The ground-state spin of Mn₉Fe₂ as an 11-site fragment of the triangular lattice

Sites 1, 2, 4, 5, 7…11 are Mn²⁺ (s = 5/2); sites 3, 6 are Fe³⁺ (s = 5/2). H = Σ J Sᵢ·Sⱼ over 13 bonds (model values, cm⁻¹):
J = 6 on 1–4, 1–5, 2–8, 4–5, 7–9, 8–10, 9–11
J = 4 on 2–3, 3–4, 3–8, 5–6, 6–7, 6–9
Without diagonalizing, which total spin from 1/2 to 55/2 has the least energy E(S)? M is the total Sᶻ.

Bounds are rounded outwards (lower ones down, upper ones up). Differences and the percentage come from the printed bounds.

Lieb–Mattis fails on the loop 1–4–5–1, with its 3 antiferromagnetic bonds. A best collinear state turns 3, 5, 8, 9 down and frustrates 1–4, 3–8, 6–7, for an energy −412.5 + 2×87.5 = −237.5 and |M| = 15/2. Others tie with it at |M| = 5/2. A matrix-product state certifies E(5/2) ≤ −328.04. Any sector with a lower bound above that is out.

Split H − 22.5M into solvable pieces, whose minima add up to a lower bound. S(A) sums the spins on the sites A, and a ⊗ b → c gives the sizes of two spins and of their sum. M′ is a piece's own M:
  S₂·S₃ − 4.5M′ is least at 5/2 ⊗ 5/2 → 4: 1.25 − 4.5×4 = −16.75; likewise S₆·S₇
  4 S₃·S₄ − 8M′ is least at 5/2 ⊗ 5/2 → 1: 4×(−7.75) − 8×1 = −39; likewise S₅·S₆
  2 S₈·S₁₀ − 2M′ is least at 5/2 ⊗ 5/2 → 0: 2×(−8.75) − 2×0 = −17.5; likewise S₉·S₁₁
  3 S₈·S(2,10) − 10.5M′ is least at 5/2 ⊗ 5 → 5/2: 3×(−15) − 10.5×(5/2) = −71.25; likewise S₉·S(7,11)
  S₈·S(3,10) − 2.5M′ is least at 5/2 ⊗ 5 → 5/2: −15 − 2.5×(5/2) = −21.25; likewise S₉·S(6,11)
  3 S(1,4,5)² − 14.5M′ is least at spin 3/2: 3×3.75 − 14.5×(3/2) = −10.5
  1.5 S(2,3,8)² − 7.5M′ is least at spin 3/2: 1.5×3.75 − 7.5×(3/2) = −5.625; likewise S(6,7,9)²
Bonds in several pieces get their full J: 3 + 1 = 4 on 2–3, 3–8; 2×3 = 6 on 2–8; 3 + 2 + 1 = 6 on 8–10 (and bonds equivalent by symmetry). The pieces' fields total 14.5 on 1; 10.5 + 7.5 + 4.5 = 22.5 on 2, 7; 8 + 7.5 + 4.5 + 2.5 = 22.5 on 3, 6; 14.5 + 8 = 22.5 on 4, 5; 10.5 + 7.5 + 2.5 + 2 = 22.5 on 8, 9; 10.5 + 2.5 + 2 = 15 on 10, 11. The field missing on single spins costs at most 8×(5/2) + 2×7.5×(5/2) = 57.5. Subtract the squares' s(s+1) terms, 157.5. The sum is −2×16.75 − 2×39 − 2×17.5 − 2×71.25 − 2×21.25 − 10.5 − 2×5.625 − 57.5 − 157.5 = −568.25, so at M = S, E(S) ≥ −568.25 + 22.5S. That reaches −328.04 at S ≈ 10.68, and excludes S ≥ 23/2.

A moment bound minimizes ⟨H⟩ requiring only ⟨O†O⟩ ≥ 0 for spin polynomials O of a given degree (at degree 3, scalars and vectors on connected sites), and that S² acts as S(S+1) in the moments used. Optimality adds two facts about a sector's lowest state: ⟨[H, Sᵢ·Sⱼ×Sₖ]⟩ = 0, and ⟨[O, [H, O]]⟩ ≥ 0 for O = Σ c Sᵢ·Sⱼ. Certified bounds on E(S) (costs are for S = 5/2), with a dash where one wasn't run:
S | multiplets | degree 1 (30 moments, <0.1 s) ≥ | degree 2 (820, 1 s) ≥ | + optimality (820, 2 s) ≥ | + degree 3 (1879, 4 s) ≥ | trial ≤
1/2 | 727,650 | −382.09 | −333.09 | −332.35 | −329.82 | −327.35
3/2 | 1,394,855 | −382.09 | −333.12 | −332.43 | −329.86 | −327.80
5/2 | 1,949,156 | −382.09 | −333.11 | −332.42 | −329.85 | −328.04
7/2 | 2,352,680 | −382.09 | −332.95 | −332.31 | −329.78 | −327.76
9/2 | 2,586,220 | −382.09 | −332.41 | −331.83 | −329.46 | −327.62
11/2 | 2,650,165 | −382.09 | −331.14 | −330.62 | −328.31 | −326.62
13/2 | 2,562,406 | −382.06 | −328.66 | −328.09 | −325.65 | –
15/2 | 2,353,890 | −380.78 | −324.21 | – | – | –
17/2 | 2,062,830 | −377.13 | −316.83 | – | – | –
19/2 | 1,728,705 | −370.62 | −305.83 | – | – | –
21/2 | 1,387,100 | −360.79 | −290.75 | – | – | –
The spins not listed are already excluded.

Degree 1 removes none; degree 2 removes S = 15/2 to 21/2; optimality removes none; degree 3 removes S = 13/2. E(5/2) is enclosed to 1.81 cm⁻¹ (0.55% of 328.04). The bounds don't decide among S = 1/2 to 11/2. The trial energy for S = 3/2 is 0.24 cm⁻¹ above that for 5/2, and E(3/2) is enclosed to 2.06.

Uncertified mean ⟨Sᶻᵢ⟩ at M = S = 5/2 in the last relaxation (trial state in brackets): 0.22 (−0.84) on {1}, 0.94 (1.44) on {2,7}, 0.09 (−0.45) on {3,6}, −0.11 (0.41) on {4,5}, −1.01 (−1.19) on {8,9}, 1.23 (1.46) on {10,11}.